Using the spin of an open shell in a 2-RDM bound: 7 electrons in 6 orbitals of the radical [CH2]C(O)OC with its C1–C2 bond stretched to 2.85 Å

The radical C₃H₇O₂ (SMILES [CH2]C(O)OC, with its heavy atoms numbered from the left), with its C1–C2 bond stretched from 1.47 to 2.85 Å. Bond lengths in Å: C2–O3 1.40. We keep 7 electrons in 6 atom-centred combinations of ROHF/6-31G orbitals of the doublet, and freeze the other 34. They are 1 = sp(C2→O3), 2 = sp(O3→C2), 3 = sp(O3), 4 = sp(C1→C2), 5 = sp(C2→C1), 6 = p(C1).

H = Σ h_pq E_pq + ½ Σ (pq|rs)(E_pq E_rs − δ_qr E_ps), where E_pq = a_p†a_q + b_p†b_q, and a and b annihilate up and down electrons. Our bounds are for this finite model, defined by these rounded integrals, with h_pq = h_qp, (pq|rs) = (qp|rs) = (rs|pq) and all others zero. Repulsion integrals under 3 were replaced by their mean field. All energies are in millihartree.
h11 = −2635, h22 = −3497, h33 = −3362, h44 = −1868, h55 = −2350, h66 = −1650, h12 = −493, h13 = −101, h14 = −5, h15 = −121, h16 = 6, h23 = −289, h24 = −4, h25 = 51, h26 = −4, h34 = −1, h35 = 67, h36 = −1, h45 = −20
(11|11) = 771, (11|22) = 521, (11|33) = 379, (11|44) = 214, (11|55) = 568, (11|66) = 175, (22|22) = 1013, (22|33) = 732, (22|44) = 180, (22|55) = 361, (22|66) = 149, (33|33) = 904, (33|44) = 159, (33|55) = 286, (33|66) = 134, (44|44) = 576, (44|55) = 266, (44|66) = 497, (55|55) = 635, (55|66) = 213, (66|66) = 565
(12|12) = 16, (13|13) = 9, (15|15) = 50, (23|23) = 66, (25|25) = 3, (35|35) = 3, (45|45) = 7, (46|46) = 39
(11|12) = 33, (11|13) = −43, (11|15) = 20, (11|16) = 3, (11|23) = 37, (11|35) = −4, (11|45) = −21, (22|12) = 10, (22|13) = 3, (22|14) = 3, (22|15) = 15, (22|23) = 66, (22|25) = −31, (22|34) = −3, (22|35) = −3, (22|45) = −15, (33|12) = −15, (33|13) = 32, (33|14) = 4, (33|15) = 4, (33|23) = 8, (33|24) = −5, (33|25) = −20, (33|34) = −3, (33|35) = 5, (33|45) = −12, (44|13) = −7, (44|14) = −3, (44|15) = 7, (44|23) = 5, (44|24) = 3, (44|34) = −3, (44|45) = −4, (55|12) = 4, (55|13) = −31, (55|14) = −3, (55|15) = 24, (55|23) = 20, (55|25) = 9, (55|45) = −10, (66|13) = −5, (66|15) = 5, (66|23) = 3, (66|24) = 3, (66|34) = −3, (66|45) = −8
(12|13) = −4, (12|15) = 5, (12|23) = 8, (13|15) = −4, (13|23) = −9, (14|15) = −4, (15|23) = −4, (15|35) = −6, (23|25) = −3

How cheaply can we narrow the window on the energy E of the lowest doublet, and how much comes from its spin alone? The variational 2-RDM (two-electron reduced density matrix) lower bound, or bootstrap, is a semidefinite program. Its unknowns are the one- and two-body moments (expectation values), and it minimizes ⟨H⟩ under conditions that the true state meets. The moments that it finds, the minimizer, need not be those of any state. They can be taken real, and averaged over spin rotations. For an open shell, averaging over rotations makes the program smaller but the bound weaker. We start with the sum rules ⟨N⟩ = 7, ⟨E_pq N⟩ = 7⟨E_pq⟩ and ⟨S²⟩ = ¾, and with ⟨O†O⟩ ≥ 0 for every O that removes two electrons (the P condition), adds two (Q) or moves one (G). Our plan from the start is to take the state with Sz = S in place of the average over rotations. In the first step we compare that with some cheap conditions, and then we set a target for the gap. At each later step we try further conditions, going on to larger ones, up to a limit, if none gains much. We shortlist them by their results, and from that list keep the cheapest that meets the target, or else the cheapest that gains at least three quarters as much as the best.

For orbital 1, say, α1 = a1†a1, β1 = b1†b1, α1′ = 1 − α1, n1 = E11, q1 = n1 − 1, S1 is its spin, and s1 projects on single occupation. A configuration lists the number of electrons in each orbital. The upper bound comes from a trial state, here the lowest doublet eigenvector, at −12362.275. Its main configurations, with their weights rounded down, are 112111 45.0%, 022111 28.6%, 202111 8.0%, 112201 4.4%, 112021 3.5%, 022021 2.7%. Numbers are computed in floating point unless they are called proved. Proved bounds are rounded outwards. Unproved energies and gains can be off by 1 in their last digit, as we round them so that they add up. Working uses the printed numbers, an expectation value given without working uses the unrounded moments, and a 0 may be a small number rounded.

Step 1. P, Q and G give −12367.747, which leaves a gap of 5.472. We show a few of the moments, rounded, in units of 10⁻⁴. We mostly pick ones that differ a lot from the trial state's, or that a test below depends on.
moment | meaning | trial state | minimizer
S1·S4 | spin correlation of sp(C2→O3) and sp(C1→C2) | −98 | −251
S1·S5 | spin correlation of sp(C2→O3) and sp(C2→C1) | 92 | 229
S2·S4 | spin correlation of sp(O3→C2) and sp(C1→C2) | 36 | 165
S4·S5 | spin correlation of sp(C1→C2) and sp(C2→C1) | −5490 | −5926
S4·S6 | spin correlation of sp(C1→C2) and p(C1) | 1643 | 1828
E23 | an electron from sp(O3) to sp(O3→C2) | 22 | 34
E54 | an electron from sp(C1→C2) to sp(C2→C1) | 6758 | 6771
Against the trial state, the minimizer changes the terms of H that move no electrons by −5.40. Among the others, it saves most on moving an electron from sp(O3) to sp(O3→C2) (−0.42), then an electron from sp(C1→C2) to sp(C2→C1) (−0.32), then a pair from sp(C2→O3) to sp(C2→C1) (−0.28).

To find the numbered tests, we scan thousands of simple inequalities and equations at the minimizer, and pick a few that it breaks, favouring short ones with a large estimated gain.

(1) W = 3 S4·S5 − 5 S4·S6 vanishes unless sp(C1→C2) has an unpaired electron. If only orbital 5 has one too, W ≥ −9/4, and if only 6 has, W ≥ −5/4. If both have, W is −½ in the quartet and −3 or 4 in the doublets. So W ≥ −3 s4.
⟨3 s4 + 3 S4·S5 − 5 S4·S6⟩ = 3(8519) + 3(−5926) − 5(1828) = −1361, which is impossible. The trial state gives 702.

Erdahl's T1 condition is ⟨O†O + OO†⟩ ≥ 0 for any sum O of products of three annihilators. The three-body terms cancel.
(2) This tests the spins and occupations of sp(C1→C2), sp(C2→C1) and p(C1) with the T1 operators u = a4a5b6, v = b4a5a6 and w = a4b5a6, writing (u,v) for ⟨u†v + vu†⟩.
(u,u) = ⟨α4α5β6 + α4′α5′β6′⟩ = ⟨¼ + ¼ q4q5 + ¼ q4q6 + ¼ q5q6 + ⅓ S4·S5 − ⅓ S4·S6 − ⅓ S5·S6⟩ = 2500 + ¼(−1398) + ¼(−17) + ¼(11) + ⅓(−5926) − ⅓(1828) − ⅓(−1952) = 215
(v,v) = ⟨β4α5α6 + β4′α5′α6′⟩ = ⟨¼ + ¼ q4q5 + ¼ q4q6 + ¼ q5q6 − ⅓ S4·S5 − ⅓ S4·S6 + ⅓ S5·S6⟩ = 2500 + ¼(−1398) + ¼(−17) + ¼(11) − ⅓(−5926) − ⅓(1828) + ⅓(−1952) ≈ 2864
(w,w) = ⟨α4β5α6 + α4′β5′α6′⟩ = ⟨¼ + ¼ q4q5 + ¼ q4q6 + ¼ q5q6 − ⅓ S4·S5 + ⅓ S4·S6 − ⅓ S5·S6⟩ = 2500 + ¼(−1398) + ¼(−17) + ¼(11) − ⅓(−5926) + ⅓(1828) − ⅓(−1952) ≈ 5384
(u,v) = ⟨−a4†b6†b4a6⟩ = ⟨⅔ S4·S6⟩ = ⅔(1828) ≈ 1219
(u,w) = ⟨−a5†b6†b5a6⟩ = ⟨⅔ S5·S6⟩ = ⅔(−1952) ≈ −1301
(v,w) = ⟨−a4†b5†b4a5⟩ = ⟨⅔ S4·S5⟩ = ⅔(−5926) ≈ −3951
For O = 5u − 4v − w, (O,O) = 25(215) + 16(2864) + 5384 − 40(1219) − 10(−1301) + 8(−3951) = −10775, which is impossible. The trial state gives 2285. Mixing in 10775/13060 ≈ 83% of the trial state would repair it, so alone it can close at most that much of the gap.

T2 is like T1, but for products of a creator followed by two annihilators. T2′ extends T2 by letting each of its two squares add its own single annihilators, on any of the same orbitals, to O. Three sets in braces give the orbitals for each of O's three factors. We can ask that a few orbitals have a positive reduced density matrix, with only the electron numbers and spins that the other orbitals can complete. Its higher moments are new unknowns, shared with any other condition on those orbitals.
A condition's cost is its number of Lagrange multipliers: one for an equation or inequality, and r(r + 1)/2 for each spin block with r rows, which makes 2034 for P, Q and G. Its least eigenvalue is that of its matrix at the current minimizer, in the moments' units, with a row for each distinct product of operators. Its gain is the rise in the bound when we add it and solve again. A density matrix has a row for each allowed state. Higher moments are chosen to make the least eigenvalue as large as possible, even where kept conditions share them.
Instead of averaging over rotations, we can take the member |ψ⟩ of the multiplet with Sz = S. Its up and down moments are then separate unknowns, the sum rules say that N↑ − 4, N↓ − 3 and S₊ = Σ a_p†b_p annihilate it, and each block has one change in Sz instead of one spin.
To search for good orbitals for a type of condition, we estimate the gains of many choices, solve with up to three of the most promising, and list the best. Other candidates may just take the orbitals of a numbered test. In all we solve with 11 conditions, and list 8.
condition | cost | least eigenvalue | gain
(2) alone | 1 | – | 1.806
density matrix of {4,5,6} | 104 | −37 | 3.436
(1) for every choice of orbitals | 120 | – | 1.442
T2 on {4,5,6}†{6}{4,5,6} | 141 | −476 | 2.961
T2′ on {3,4,5,6}†{4,5}{5,6} | 744 | −510 | 3.245
T1 on {2,4}{2,3,5}{1,2,3,4,6} | 846 | −352 | 3.997
density matrix of {2,4,5,6} | 846 | −11 | 3.803
P, Q and G for Sz = S | 5772 | – | 4.049
Taking Sz = S gains most in this table, but we put a low cap on the others' cost. Adding all of T1 instead would gain 4.725 at a cost of 2695. As planned, we take Sz = S from now on, and the gap falls to 1.423. We set a target of 0.15.

Step 2. The unit is now 10⁻⁵.
moment | meaning | trial state | minimizer
α4 − β4 | spin density of sp(C1→C2) | 30825 | 30949
α6 − β6 | spin density of p(C1) | 91058 | 90937
S1·S2 | spin correlation of sp(C2→O3) and sp(O3→C2) | −40571 | −40738
S1·S5 | spin correlation of sp(C2→O3) and sp(C2→C1) | 924 | 2107
E23 | an electron from sp(O3) to sp(O3→C2) | 225 | 291

(3) This tests the amplitude for moving an electron from sp(O3→C2) to sp(C2→C1) with the T2 operators u = a1†b1b2, v = a1†b1b5 and w = a5†b2b5.
(u,u) = ⟨α1′β1β2 + α1β1′β2′⟩ = ⟨α1 − α1β1 − α1β2 + β1β2⟩ = 136
(v,v) = ⟨α1′β1β5 + α1β1′β5′⟩ = ⟨α1 − α1β1 − α1β5 + β1β5⟩ = 28723
(w,w) = ⟨β2α5′β5 + β2′α5β5′⟩ = ⟨α5 − β2α5 + β2β5 − α5β5⟩ = 42531
(u,v) = ⟨−b5†b2α1 + b5†b2β1⟩ = −1929
(u,w) = ⟨a1†b5†b1a5⟩ = −1397
(v,w) = ⟨−a5†b1†b2a1⟩ = −1847
For O = 20u + v + w, (O,O) = 400(136) + 28723 + 42531 + 40(−1929) + 40(−1397) + 2(−1847) = −11080, which is impossible. The trial state gives 37391. So alone it can close at most 11080/48471 ≈ 23% of the gap.

Braces limit O to some orbitals. Spin-resolved P, Q and G count only the part of O|ψ⟩ whose spin equals its Sz = M ≥ 0. With O′ = [S₊, O] and O″ = [S₊, O′], its squared norm is ⟨O†O⟩ − ⟨O′†O′⟩/(2M + 2) + ⟨O″†O″⟩/(2(2M + 2)(2M + 3)). The quadrupole sum rules say that all two-body operators of spin 2 have zero expectation in a doublet.
We solve with 12 conditions, and list 9.
condition | cost | least eigenvalue | gain
(3) alone | 1 | – | 0.014
(3) with any coefficients | 6 | −48 | 0.055
T2 on {2,6} | 116 | −0.43 | 0.000
quadrupole sum rules | 120 | – | 0.035
T2 on {1,5}†{1,2}{2,5} | 462 | −104 | 0.121
T1 on {1,2,4,5} | 620 | −220 | 0.357
spin-resolved Q | 786 | −12 | 0.018
spin-resolved P | 786 | −40 | 0.014
spin-resolved G | 3294 | −148 | 0.093
We keep T1 on {1,2,4,5}, and the gap falls to 1.066.

Step 3. The unit is now 10⁻⁴.
moment | meaning | trial state | minimizer
α4 − β4 | spin density of sp(C1→C2) | 3082 | 3099
α6 − β6 | spin density of p(C1) | 9106 | 9094
S1·S5 | spin correlation of sp(C2→O3) and sp(C2→C1) | 92 | 150
E23 | an electron from sp(O3) to sp(O3→C2) | 22 | 29
E21q6 | an electron from sp(C2→O3) to sp(O3→C2), times excess electrons in p(C1) | −1 | 18

(4) In a doublet, the spins of sp(C1→C2) and p(C1) are correlated equally along every axis, since S4·S6 − 3 S4z S6z has spin 2, which can't couple ½ to ½.
⟨S4·S6 − 3 S4z S6z⟩ = ⟨−½ α4α6 + ½ β4α6 + ½ α4β6 − a4†b6†b4a6 − ½ β4β6⟩ = −½(6181) + ½(3531) + ½(448) − (−1096) − ½(1) = −5.5, which is impossible.

(5) This tests the amplitude for moving an electron from sp(C2→O3) to sp(O3→C2) with the T2 operators u = b2†a6b6, v = b1†a6b6 and w = b1†a2b6.
(u,u) = ⟨β2′α6β6 + β2α6′β6′⟩ = ⟨β2 − β2α6 − β2β6 + α6β6⟩ = 6256 − 5965 − 291 + 1 = 1
(v,v) = ⟨β1′α6β6 + β1α6′β6′⟩ = ⟨β1 − β1α6 − β1β6 + α6β6⟩ = 3747 − 3585 − 157 + 1 = 6
(w,w) = ⟨β1′α2β6 + β1α2′β6′⟩ = ⟨β1 − β1α2 − β1β6 + α2β6⟩ = 3747 − 2754 − 157 + 277 = 1113
(u,v) = ⟨b2†b1 − b2†b1α6 − b2†b1β6⟩ = 4713 − 4510 − 211 = −8
(u,w) = ⟨−a6†b1†b2a2⟩ = −31
(v,w) = ⟨−a6†a2β1 + a6†a2β6⟩ = −29 + (−1) = −30
For O = 17u + 14v + w, (O,O) = 289(1) + 196(6) + 1113 + 476(−8) + 34(−31) + 28(−30) = −3124, which is impossible. The trial state gives 282.

We solve with 21 conditions, and list 12. From a long list like this one we also drop some at random, but never the best of all.
condition | cost | least eigenvalue | gain
(5) with any coefficients | 6 | −6.6 | 0.009
T2 on {1,2}†{6}{2,6} | 78 | −6.9 | 0.011
T2 on {1,2} | 116 | 13 | 0.000
quadrupole sum rules | 120 | – | 0.050
density matrix of {1,2,5} | 218 | – | 0.249
T2 on {1,5}†{1,2}{2,5} | 462 | −2.0 | 0.015
T1 on {1,2,3,5} | 620 | −4.8 | 0.128
spin-resolved Q | 786 | −3.2 | 0.029
spin-resolved P | 786 | −0.93 | 0.004
T2 on {1,2,5} | 1422 | −3.6 | 0.049
T2′ on {1,3,5}†{1,2}{1,5} | 1572 | −5.6 | 0.177
spin-resolved G | 3294 | −12 | 0.066
The last addition has cut the gain of T2 on {1,5}†{1,2}{2,5} from 0.121 to 0.015. We keep the density matrix of {1,2,5}, and the gap falls to 0.817.

Step 4. The unit is now 10⁻⁵.
moment | meaning | trial state | minimizer
q4q6 | excess electrons in sp(C1→C2) times excess electrons in p(C1) | −4 | −63
α4 − β4 | spin density of sp(C1→C2) | 30825 | 30869
α6 − β6 | spin density of p(C1) | 91058 | 90989
S2·S4 | spin correlation of sp(O3→C2) and sp(C1→C2) | 362 | 512
E13 | an electron from sp(O3) to sp(C2→O3) | 2596 | 2746
Against the trial state, the minimizer changes the terms of H that move no electrons by −0.06. Among the others, it saves most on moving an electron from sp(O3) to sp(C2→O3) (−0.51), then an electron from sp(O3) to sp(C2→C1) (−0.22), then a pair from sp(C2→O3) to sp(C2→C1) (−0.18).

(6) X = α4 + α6 + β6 − 1 takes integer values, so X(X − 1) ≥ 0.
⟨½X(X − 1)⟩ = ⟨1 − α4 − α6 − β6 + α4α6 + α4β6 + α6β6⟩ = 100000 − 66292 − 95488 − 4499 + 61787 + 4449 + 20 = −23, which is impossible. The trial state gives 4.1.

We solve with 18 conditions, and list 12.
condition | cost | least eigenvalue | gain
density matrix of {4,6} | 26 | – | 0.008
(6) for every choice of orbitals | 30 | – | 0.006
T1 on {1,4,6} | 92 | −48 | 0.024
quadrupole sum rules | 120 | – | 0.038
density matrix of {2,3,6} | 218 | – | 0.010
T2 on {1,2,3,4,5}†{6}{2,6} | 450 | −76 | 0.016
spin-resolved P | 786 | −23 | 0.008
spin-resolved Q | 786 | −42 | 0.021
T2 on {1,2,6} | 1422 | −61 | 0.009
T2′ on {1,3,5}†{1,2}{1,5} | 1572 | −10 | 0.015
T1 on {1,2,3,4,5} | 2660 | −122 | 0.340
spin-resolved G | 3294 | −117 | 0.059
We keep T1 on {1,2,3,4,5}, and the gap falls to 0.477.

Step 5.
moment | meaning | trial state | minimizer
α2 − β2 | spin density of sp(O3→C2) | 102 | 167
α6 − β6 | spin density of p(C1) | 91058 | 90970
S1·S5 | spin correlation of sp(C2→O3) and sp(C2→C1) | 924 | 1121
S2·S4 | spin correlation of sp(O3→C2) and sp(C1→C2) | 362 | 574
E23 | an electron from sp(O3) to sp(O3→C2) | 225 | 282

(7) In a doublet, the spins of sp(C2→O3) and sp(O3→C2) are correlated equally along every axis, since S1·S2 − 3 S1z S2z has spin 2, which can't couple ½ to ½.
⟨S1·S2 − 3 S1z S2z⟩ = ⟨−½ α1α2 + ½ β1α2 + ½ α1β2 − a1†b2†b1a2 − ½ β1β2⟩ = −½(239) + ½(27521) + ½(27157) − 27068 − ½(315) = −6, which is impossible.

We solve with 17 conditions, and list 12.
condition | cost | least eigenvalue | gain
T2 on {1,2} | 116 | 145 | 0.000
quadrupole sum rules | 120 | – | 0.027
density matrix of {1,3,6} | 218 | – | 0.002
spin-resolved Q | 786 | −24 | 0.019
spin-resolved P | 786 | −24 | 0.001
T1 on {1,2,4,5,6} | 2660 | −59 | 0.050
spin-resolved G | 3294 | −69 | 0.025
all of T1 | 8610 | −74 | 0.128
T2′ on {4,5,6}†{2,6}{1,3,4,5,6} | 10068 | −25 | 0.008
T2′ on {1,2,3,4,5,6}†{1,4,5,6}{1,4,5,6} | 22212 | −61 | 0.133
T2 on {1,2,3,4,5} | 33350 | −55 | 0.220
T2 on {1,2,3,4,5,6}†{4,5}{1,2,3,4,5,6} | 33420 | −66 | 0.246
We keep T2 on {1,2,3,4,5}, and the gap falls to 0.257.

Step 6.
moment | meaning | trial state | minimizer
α4 − β4 | spin density of sp(C1→C2) | 30825 | 30926
α6 − β6 | spin density of p(C1) | 91058 | 90933
S1·S5 | spin correlation of sp(C2→O3) and sp(C2→C1) | 924 | 1028
S2·S4 | spin correlation of sp(O3→C2) and sp(C1→C2) | 362 | 452
E61 | an electron from sp(C2→O3) to p(C1) | −972 | −1619

(8) In a doublet, the spins of sp(C1→C2) and sp(C2→C1) are correlated equally along every axis, since 3 S4z S5z − S4·S5 has spin 2, which can't couple ½ to ½.
⟨3 S4z S5z − S4·S5⟩ = ⟨½ α4α5 − ½ β4α5 − ½ α4β5 + a4†b5†b4a5 + ½ β4β5⟩ = ½(6459) − ½(27148) − ½(53538) + 36542 + ½(1113) = −15, which is impossible.

condition | cost | least eigenvalue | gain
quadrupole sum rules | 120 | – | 0.026
spin-resolved Q | 786 | −13 | 0.003
spin-resolved P | 786 | −25 | 0.000
spin-resolved G | 3294 | −67 | 0.013
all of T1 | 8610 | −60 | 0.102
T2 on {1,2,4,5,6} | 33350 | −51 | 0.022
T2 on {1,2,3,4,5,6}†{4,5}{1,2,3,4,5,6} | 33420 | −57 | 0.123
T2 on {1,2,4,5,6}†{1,4,5,6}{1,2,3,4,5,6} | 58100 | −84 | 0.072
We keep T2 on {1,2,3,4,5,6}†{4,5}{1,2,3,4,5,6}, and the gap falls to 0.134.

That meets the target. All three spin-resolved conditions and the quadrupole sum rules, in place of our additions, would leave 1.203. Leaving out each addition in turn would lose 0.000, 0.001, 0.007, 0.097 and 0.123. So T1 on {1,2,3,4,5}, the costliest that the target can spare, could now be dropped, which would save 2660 and leave a gap of 0.141. For comparison, P, Q and G for Sz = S would leave 0.424 with all of T1 at a cost of 8610, or 0.012 with all of T2′ at a cost of 109632.

For the conditions that we kept, the Lagrange multipliers write H as a constant plus terms with nonnegative expectation values (a sum-of-squares certificate, too long to print). Rounding them and the trial state, checking in exact arithmetic and rounding the result outwards proves −12362.410 ≤ E ≤ −12362.275.
Evaluating the certificate in the trial state shows where the remaining gap is, rounded so as to add up: 0.003 in P, 0.007 in Q, 0.024 in G, 0.002 in the density matrix of {1,2,5}, 0.005 in T1 on {1,2,3,4,5}, 0.049 in T2 on {1,2,3,4,5} and 0.044 in T2 on {1,2,3,4,5,6}†{4,5}{1,2,3,4,5,6}. The other condition has under 0.001.